A Delsarte–Yudin test of a cyclic code of length 22 and dimension 6 over GF(3) as a ground state of 1/r⁴ on S⁴³

N = 729 classical particles lie on the unit sphere in ℝ⁴⁴, and r is the chord between two. The energy E sums 1/r⁴ over all 265356 pairs, and E₀ is its minimum. The candidate is the sequences of length 22 over GF(3) that obey the linear recurrence with characteristic polynomial z⁶ + z⁵ + 2z⁴ + z + 2, with each symbol replaced by a vertex of an equilateral triangle centred at 0 and the whole vector normalized.

Bounds are rounded outwards (lower ones down, upper ones up). Unlike other decimals, differences from a bound (also as percentages) use its printed value, and shares of the slack are rounded so that they add up.

Words that differ in w places have the inner product 1 − (3/44)w. The code is linear, and listing it gives each word's partners as 132 at w = 12, 220 at w = 13, 264 at w = 16, 110 at w = 18, 2 at w = 22.

With t = x·y = 1 − r²/2, a pair has f(t) = 1/(2 − 2t)². The zonal polynomials of S⁴³ are P₁ = t, P₂ = (44t² − 1)/43, P₃ = (46t³ − 3t)/43, P₄ = (736t⁴ − 92t² + 1)/645, … Decimals are calculated from unrounded values, and then rounded.
t | partners n | f | P₂ | P₃ | P₄
−1/2 | 2 | 1/9 | 10/43 | −17/172 | 8/215
−5/22 | 110 | 121/729 | 14/473 | 755/228932 | −8728/3147815
−1/11 | 264 | 121/576 | −7/473 | 317/57233 | 283/629563
5/44 | 220 | 484/1521 | −19/1892 | −0.0063583 | −0.00010122
2/11 | 132 | 121/324 | 5/473 | −358/57233 | −6037/3147815
So E/N = ½ Σ n f = 96.6207. The candidate's structure factors S_k = 1 + Σ n P_k are S₁ = 0, S₂ = 0, S₃ = 16767/41624, S₄ = 350649/572330, so it's a 2-design. Any configuration's S_k are sums of squares, and for h = Σ c_k P_k,
2E/N = 729c₀ − h(1) + Σ n (f − h) + Σ_(k≥1) c_k S_k.
A bound needs h ≤ f and c₁, c₂, … ≥ 0.

In an ideal 3-design, the 728 partners would have Σt = −1, Σt² = 685/44, Σt³ = −1. Gauss quadrature puts them at the roots of 30096t² + 1892t − 641, that is at −0.1807, 0.1179, with weights 290.71, 437.29. Let h touch f nearby. The divided differences of f at −1/6, −1/6, 1/9, 1/9 are
order 0: 9/49, 9/49, 81/256, 81/256
order 1: 108/343, 2997/6272, 729/1024
order 2: 12879/21952, 21141/25088
order 3: 80919/87808
Newton's products expand as
t + 1/6 = 1/6 + P₁
(t + 1/6)² = 5/99 + (1/3) P₁ + (43/44) P₂
(t + 1/6)²(t − 1/9) = 7/3564 + (139/2484) P₁ + (43/198) P₂ + (43/46) P₃
So h = 93987/351232 + 0.562 P₁ + (135837/175616) P₂ + 0.861444 P₃. The slack f − h = (729/87808)(t + 1/6)²(t − 1/9)²(139 − 111t)/(1 − t)² is nonnegative on [−1, 1). Hence E₀/N ≥ (729c₀ − h(1))/2 = (729 × 93987/351232 − 30915/12544)/2, and
96.305 ≤ E₀/N ≤ 96.621.

These bounds differ by 0.316, which is 23% of the 1.38 saved over random positions. Of the slack, 9.5% comes from t = −1/2, 6.6% from t = −5/22, 10.2% from t = −1/11, under 0.1% from t = 5/44, 18.7% from t = 2/11 and 55.0% from S₃.

Lower degrees give 90.7 (degree 1, contacts at −0.001) and 93.2 (degree 2, contacts at −1, 0.02).